Casimir bounds for Fe₁₅ as an elongated triangular cupola

All 15 sites are Fe³⁺ (s = 5/2). H = Σ J Sᵢ·Sⱼ over 27 bonds (model values, cm⁻¹):
J = 60 on 1–7, 2–8, 3–9, 4–10, 5–11, 6–12, 7–8, 9–10, 11–12
J = 20 on 1–2, 1–13, 2–13, 3–4, 3–14, 4–14, 5–6, 5–15, 6–15, 7–12, 8–9, 10–11, 13–14, 13–15, 14–15
J = 10 on 1–6, 2–3, 4–5
Bound E₀, the lowest of its 4.7×10¹¹ energies, by splitting H into solvable pieces.

Bounds, including those in the coupled state's steps, are rounded outwards (lower ones down, upper ones up). Gaps, the slack and its shares come from the printed numbers.

If H is a sum of pieces, E₀ is at least the sum of their lowest eigenvalues. S(A) sums the spins on the sites A, so S(A)² = Σ s(s+1) + 2Σ Sᵢ·Sⱼ. Two such spins of sizes a and b, coupled to c (written a ⊗ b → c), have S(A)·S(B) = [c(c+1) − a(a+1) − b(b+1)]/2. Images are under the 6 symmetries generated by (1 2)(3 6)(4 5)(7 8)(9 12)(10 11)(14 15) and (1 3 5)(2 4 6)(7 9 11)(8 10 12)(13 14 15).

Minimizing each bond, E₀ ≥ −15×20×(5/2)×(5/2 + 1) − 3×10×(5/2)×(5/2 + 1) − 9×60×(5/2)×(5/2 + 1) = −7612.5. That would need S₁·S(2,6,7,13) = −4×8.75 = −35, below its minimum −27.5.

A star is a site with some of its neighbours. A linear program shares the couplings among stars:
  10 S₇·S(1,8,12) ≥ −10×(5/2)×(15/2 + 1) = −212.5 [6 images]
  5 S₁₃·S(1,14,15) ≥ −5×(5/2)×(15/2 + 1) = −106.25 [6 images]
  10 S₁·S(2,7) ≥ −10×(5/2)×(5 + 1) = −150; likewise S₂·S(1,8), S₃·S(4,9), S₄·S(3,10), S₅·S(6,11) and S₆·S(5,12)
  5 S₁·S(6,7) ≥ −5×(5/2)×(5 + 1) = −75; likewise S₂·S(3,8), S₃·S(2,9), S₄·S(5,10), S₅·S(4,11) and S₆·S(1,12)
  15 S₁·S(7,13) ≥ −15×(5/2)×(5 + 1) = −225; likewise S₂·S(8,13), S₃·S(9,14), S₄·S(10,14), S₅·S(11,15) and S₆·S(12,15)
  20 S₇·S(1,8) ≥ −20×(5/2)×(5 + 1) = −300; likewise S₈·S(2,7), S₉·S(3,10), S₁₀·S(4,9), S₁₁·S(5,12) and S₁₂·S(6,11)
Pairs in several pieces get their full J: 2×10 = 20 on 1–2, 7–12; 2×5 = 10 on 1–6; 20 + 15 + 2×10 + 5 = 60 on 1–7; 15 + 5 = 20 on 1–13; 2×20 + 2×10 = 60 on 7–8; 4×5 = 20 on 13–14 (and pairs equivalent by symmetry). So E₀ ≥ −6×212.5 − 6×106.25 − 6×150 − 6×75 − 6×225 − 6×300 = −6412.5. No weights do better: ⟨Sᵢ·Sⱼ⟩ = −6.25 on 1–2, 1–6, 1–13, 7–8, 7–12; −8.75 on 1–7; −7.5 on 13–14 (and images) obeys all such inequalities at this energy. But it makes S(13,14,15)² = 26.25 + 2×(−3×7.5) = −18.75, below its minimum 0.75.

Adding triangles:
  10 S₇·S(1,8,12) ≥ −10×(5/2)×(15/2 + 1) = −212.5 [6 images]
  5 S₁·S(6,7) ≥ −5×(5/2)×(5 + 1) = −75; likewise S₂·S(3,8), S₃·S(2,9), S₄·S(5,10), S₅·S(4,11) and S₆·S(1,12)
  10 S(1,2,13)² ≥ 10×(1/2)×(3/2) = 7.5; likewise S(3,4,14)² and S(5,6,15)²
  20 S₇·S(1,8) ≥ −20×(5/2)×(5 + 1) = −300; likewise S₈·S(2,7), S₉·S(3,10), S₁₀·S(4,9), S₁₁·S(5,12) and S₁₂·S(6,11)
  10 S(13,14,15)² ≥ 10×(1/2)×(3/2) = 7.5
  25 S₁·S₇ ≥ −25×(5/2)×(5/2 + 1) = −218.75; likewise S₂·S₈, S₃·S₉, S₄·S₁₀, S₅·S₁₁ and S₆·S₁₂
Pairs in several pieces get their full J: 2×5 = 10 on 1–6; 25 + 20 + 10 + 5 = 60 on 1–7; 2×20 + 2×10 = 60 on 7–8; 2×10 = 20 on 7–12 (and pairs equivalent by symmetry). Subtract the squares' s(s+1) terms, 120×8.75 = 1050. So E₀ ≥ −6×212.5 − 6×75 + 3×7.5 − 6×300 + 7.5 − 6×218.75 − 1050 = −5857.5. Bicliques such as S(1,8)·S(2,7) gain nothing.

S(A)², S(B)² and S(A)·S(B) commute, so mixed pieces are solvable too, bonded or not:
  −(225/53) S(7,8)·S(1,2,13) + (275/212) S(7,8)² + (125/53) S(1,2,13)² is least at 5 ⊗ 9/2 → 19/2: −(225/53)×(45/2) + (275/212)×30 + (125/53)×(99/4) = 375/212 [3 images]
  (585/53) S₁·S(2,7,13) + (225/106) S(2,7,13)² is least at 5/2 ⊗ 13/2 → 4: (585/53)×(−75/4) + (225/106)×(195/4) = −43875/424 [6 images]
  10 S₇·S(1,8,12) ≥ −10×(5/2)×(15/2 + 1) = −425/2 [6 images]
  −(180/53) S₁·S(2,8) + (4135/424) S(2,8)² is least at 5/2 ⊗ 0 → 5/2: −(180/53)×0 + (4135/424)×0 = 0 [6 images]
  5 S₁·S(6,7) ≥ −5×(5/2)×(5 + 1) = −75; likewise S₂·S(3,8), S₃·S(2,9), S₄·S(5,10), S₅·S(4,11) and S₆·S(1,12)
  (3965/212) S₇·S(1,8) + (90/53) S(1,8)² is least at 5/2 ⊗ 5 → 5/2: (3965/212)×(−15) + (90/53)×30 = −48675/212 [6 images]
  10 S(13,14,15)² ≥ 10×(1/2)×(3/2) = 15/2
Pairs in several pieces get their full J: 2×585/53 + 250/53 − 2×180/53 = 20 on 1–2; 2×5 = 10 on 1–6; 4135/212 + 3965/212 + 585/53 + 10 + 5 − 225/53 = 60 on 1–7; 225/53 + 180/53 − 180/53 − 225/53 = 0 on 1–8; 585/53 + 250/53 + 225/53 = 20 on 1–13; 2×3965/212 + 2×10 + 275/106 = 60 on 7–8; 2×10 = 20 on 7–12; 225/53 − 225/53 = 0 on 7–13 (and pairs equivalent by symmetry). Subtract the squares' s(s+1) terms, (12435/53)×(35/4) = 435225/212. So E₀ ≥ 3×375/212 − 6×43875/424 − 6×425/2 − 6×75 − 6×48675/212 + 15/2 − 435225/212 = −1221885/212.

Any state's mean energy bounds E₀ from above. A collinear state with 2, 4, 6, 7, 9, 11, 13 down frustrates 2–13, 3–14, 5–15, 14–15 and gives −9×375 − 11×125 − 3×62.5 + 4×125 = −4437.5. In a coupled state Sᵢ acts as gᵢS(A) (projection theorem), with g = 1 at first. Joining A to B adds the energy K times the product S(A)·S(B), where K = Σ J gᵢgⱼ over the bonds between them:
  Align S(1,5,12) to 15/2: g = 1/3.
  Align S(2,4,9) to 15/2: g = 1/3.
  Align S(3,10) to 5: g = 1/2.
  Align S(6,11) to 5: g = 1/2.
  S₁₄ with S₁₅, 5/2 ⊗ 5/2 → 3: product (12 − 8.75 − 8.75)/2 = −2.75, K = 20, energy −55; g scales by 1/2 and 1/2.
  S₁₃ with S(14,15), 5/2 ⊗ 3 → 1/2: product (0.75 − 8.75 − 12)/2 = −10, K = 2×20×(1/2) = 20, energy −200; g scales by (8.75 − 10)/0.75 = −5/3 and 8/3.
  S(2,4,9) with S(13,14,15), 15/2 ⊗ 1/2 → 8: product (72 − 63.75 − 0.75)/2 = 3.75, K = 20×(−5/3)×(1/3) + 20×(1/3)×(4/3) = −20/9, energy −25/3; g scales by (63.75 + 3.75)/72 = 15/16 and 1/16.
  S(2,4,9,13,14,15) with S(3,10), 8 ⊗ 5 → 3: product (12 − 72 − 30)/2 = −45, K = 10×(5/16)×(1/2) + 20×(5/16)×(1/2) + 3×60×(5/16)×(1/2) + 20×(1/12)×(1/2) = 1615/48, energy −1514.0625; g scales by (72 − 45)/12 = 9/4 and −5/4.
  S(2,3,4,9,10,13,14,15) with S₇, 3 ⊗ 5/2 → 11/2: product (35.75 − 12 − 8.75)/2 = 7.5, K = 0, energy 0; g scales by (12 + 7.5)/35.75 = 6/11 and 5/11.
  S(2,3,4,7,9,10,13,14,15) with S₈, 11/2 ⊗ 5/2 → 3: product (12 − 35.75 − 8.75)/2 = −16.25, K = 60×(135/352) + 60×(5/11) + 20×(135/352) = 1275/22, energy −82875/88; g scales by (35.75 − 16.25)/12 = 13/8 and −5/8.
  S(2,3,4,7,8,9,10,13,14,15) with S(6,11), 3 ⊗ 5 → 8: product (72 − 12 − 30)/2 = 15, K = 20×(−195/352)×(1/2) + 20×(117/704)×(1/2) = −1365/352, energy < −58.167; g scales by (12 + 15)/72 = 3/8 and 5/8.
  S(1,5,12) with S(2,3,4,6…11,13,14,15), 15/2 ⊗ 8 → 1/2: product (0.75 − 63.75 − 72)/2 = −67.5, K > 31.49458, energy < −2125.884.
So E₀ ≤ −55 − 200 − 25/3 − 1514.0625 − 82875/88 − 58.167 − 2125.884 < −4903.2, with S = 1/2.

method | certified E₀ | relative gap to −5221.7
27 bonds | ≥ −7612.5 | 46%
+ 123 stars | ≥ −6412.5 | 23%
+ 4 triangles | ≥ −5857.5 | 12%
+ 9 bicliques | ≥ −5857.5 | 12%
34 pieces as above | ≥ −5763.7 | 10%
best mixed pieces found on pairs, ≤ 6 connected sites, stars or bicliques (0.3 s) | ≥ −5703.7 | 9.2%
SDP, ⟨O†O⟩ ≥ 0 for O linear in the spins (21 moments, <0.1 s) | ≥ −6428.1 | 23%
SDP, O quadratic (987 moments, 2 s) | ≥ −5283.5 | 1.2%
collinear | ≤ −4437.5 | 15%
coupled | ≤ −4903.2 | 6.1%
matrix-product state (80 multiplets kept, S = 1/2, 8 s) | ≤ −5221.7 | 0

Uncertified ⟨Sᵢ·Sⱼ⟩, averaged over images, in the matrix-product state (coupled state in brackets): −6.05 (−6.44) on 1–2, −5.92 (−6.44) on 1–6, −7.44 (−6.76) on 1–7, −1.50 (−0.12) on 1–13, −6.91 (−7.15) on 7–8, −5.59 (−5.54) on 7–12, −4.07 (−4.25) on 13–14. The last split's slack, −5221.7 + 5763.7 = 542, divides among its pieces by how far their means in that state (from unrounded correlations) exceed their minima:
piece | mean | minimum | share with images
−(180/53) S₁·S(2,8) + (4135/424) S(2,8)² | 26.4 | 0 | 29%
−(225/53) S(7,8)·S(1,2,13) + (275/212) S(7,8)² + (125/53) S(1,2,13)² | 33 | 375/212 | 17%
(585/53) S₁·S(2,7,13) + (225/106) S(2,7,13)² | −89 | −43875/424 | 16%
10 S₇·S(1,8,12) | −199.4 | −212.5 | 15%
(3965/212) S₇·S(1,8) + (90/53) S(1,8)² | −219 | −48675/212 | 12%
5 S₁·S(6,7) | −66.8 | −75 | 9%
10 S(13,14,15)² | 18 | 7.5 | 2%